An acceptor in a spherical valence band without spin–orbit coupling

The Luttinger parameters are γ₁ = 1 and γ₂ = γ₃ = 0.2. With spin-1 matrices J, in effective atomic units, H = 0.9p² − 0.6(p·J)² − 1/r. Enclose E, the second level with total angular momentum F = 1 and even parity, in the 3D continuum.

Bounds are rounded outwards (lower ones down, upper ones up), and each ε up to which W ≥ 0 is proved is rounded down. Gaps and percentages come from the printed numbers.

The bands' inverse masses are 0.6 and 1.8. The kinetic energy is ½p·Gp for a 9×9 matrix G, whose symmetric choice has eigenvalues 0 (×3), 1.2 (×5) and 3. The momenta commute, so 0.6iε_abc J_c can be added to G_ab for free, which makes them 0.6 (×8) and 4.2.

The kinetic energy is at least 0.3p², and the sector's second Coulomb level has n = 2, so E ≥ −1/(2·0.6·2²) ≥ −0.2084.

To prove E ≥ ε, show that H − ε has at most one negative eigenvalue. For a share t of the kinetic energy, write H − ε = [t(p² + λ²)/2 − 1/r] + W. The bracket is diagonal in the Sturmians, which are Coulomb functions with the common exponent λ and ⟨1/r⟩ = 1. Its entries are tλn − 1, with n = radial nodes + ℓ + 1, so only the first few are negative. W is a sum of squares ‖Xψ‖². Projecting each Xψ on a few Sturmians can only lower it, and leaves a finite matrix (Bazley–Fox).

Take t = 0.59, λ = 0.77 and ε = −0.175, so that W = ½p·(G − 0.59)p + 0.0000945. Drop the last term, which is positive. Let c₁ to c₁₀ be ψ's coefficients on (nℓ) = 1s, 2s, 3s, 3d, 4s, 4d, 5s, 5d, 6s, 6d. The bracket is nonnegative on all others, and on these it gives
  −0.5457c₁² − 0.0914c₂² + 0.3629c₃² + 0.3629c₄² + 0.8172c₅² + 0.8172c₆² + 1.2715c₇² + 1.2715c₈² + 1.7258c₉² + 1.7258c₁₀².
Projected on n ≤ 5, the term in p·(G − t)p adds
  0.1533(c₁ + (31√2/68)c₂ − (3√3/34)c₃ + 2.334c₄ − (4/17)c₅ + 1.270c₆ − (5√5/34)c₇ + 0.8488c₈ − (5√6/68)c₉ + 0.4158c₁₀)²
  + 0.2159(c₂ + (25√6/93)c₃ − 0.2873c₄ − (8√2/31)c₅ + 1.970c₆ − (5√10/31)c₇ + 1.317c₈ − (5√3/31)c₉ + 0.6450c₁₀)²
  + 0.2546(c₃ − (8√5/41)c₄ + (3√3/10)c₅ − 0.3206c₆ − (√15/5)c₇ + (8√105/41)c₈ − (3√2/10)c₉ + 0.9795c₁₀)²
  + 0.03389(c₄ + 0.3920c₆ − 0.04338c₈ − 0.02125c₁₀)²
  + 0.2368(c₅ − (8√10/41)c₆ − (√6/3)c₉ + 1.885c₁₀)²
  + 0.03819(c₆ + 0.4460c₈ − 0.05421c₁₀)²
  + 0.03792(c₈ + (√6/4)c₁₀)²
  + 0.02263(c₁₀)².
The sum has the diagonal −0.392, 0.188, 0.715, 1.30, 1.16, 2.06, 1.50, 2.82, 1.95, 2.96. Eliminating c₁₀ down to c₁ gives the pivots 2.96, 1.86, 2.61, 1.37, 1.93, 0.985, 1.22, 0.496, 0.0087, −0.540. With only one negative pivot, E ≥ −0.175.

Now every square is projected on n ≤ N + 1. The upper bound is Rayleigh–Ritz's on n ≤ N, with its own λ, and both are checked in interval arithmetic.
N | functions | λ | t | lower | upper | gap/binding | seconds, given λ
2 | 2 | 0.75 | 0.598 | −0.179 | −0.125 | 0.32 | 0.1
3 | 4 | 0.75 | 0.598 | −0.1752 | −0.140 | 0.21 | 0.1
5 | 8 | 0.75 | 0.598 | −0.1706 | −0.1647 | 0.035 | 0.08
7 | 12 | 0.75 | 0.598 | −0.16944 | −0.16771 | 0.010 | 0.1
10 | 18 | 0.75 | 0.59 | −0.16890 | −0.16832 | 0.0034 | 0.1
14 | 26 | 0.75 | 0.59 | −0.16864 | −0.168418 | 0.0013 | 0.1
20 | 38 | 0.75 | 0.59 | −0.168516 | −0.1684367 | 4.7e-4 | 0.1
28 | 54 | 0.75 | 0.59 | −0.168471 | −0.1684404 | 1.8e-4 | 0.2
40 | 78 | 0.75 | 0.59 | −0.168453 | −0.1684412 | 7.0e-5 | 0.2
56 | 110 | 0.75 | 0.59 | −0.1684455 | −0.1684413 | 2.5e-5 | 0.4
80 | 158 | 0.75 | 0.59 | −0.1684429 | −0.1684414 | 8.9e-6 | 0.8
The binding energy obeys 0.1684414 ≤ −E ≤ 0.1684429, and relative gaps use its lower end. The earlier lower bounds fall short of the best upper one by 24% (heaviest mass) and 3.9% (the worked projection).

At N = 56 and λ = 0.75, a small t leaves more Sturmians with tλn < 1, and a large t makes W ≥ 0 fail sooner:
t | 1/(tλ) | W ≥ 0 is proved up to ε = | lower
0.06 | 22.2 | −0.0169 | −0.16880
0.1 | 13.3 | −0.0282 | −0.16858
0.3 | 4.44 | −0.0844 | −0.168467
0.59 | 2.26 | −0.1660 | −0.1684455

The best Ritz function's moments (uncertified) are ⟨1/r⟩ ≈ 0.337, ⟨r⟩ ≈ 4.45 and ⟨p²⟩ ≈ 0.519. The weights of ℓ = 0 and 2 are 0.9353 and 0.0647.

Other levels, bounded the same way:
sector | level | lower | upper | level − E ≥ | ≤
F = 2, odd | 1 | −0.15601 | −0.15599 | 0.01243 | 0.01246
F = 3, even | 1 | −0.07056 | −0.07055 | 0.09788 | 0.09790
F = 1, even | 1 | −0.63415 | −0.63413 | −0.46571 | −0.46568

Varying a factor on γ₂ and γ₃:
factor | binding at least | at most
0.3 | 0.12933 | 0.12935
0.6 | 0.14091 | 0.14093
0.9 | 0.15997 | 0.15998
1 | 0.16844 | 0.16845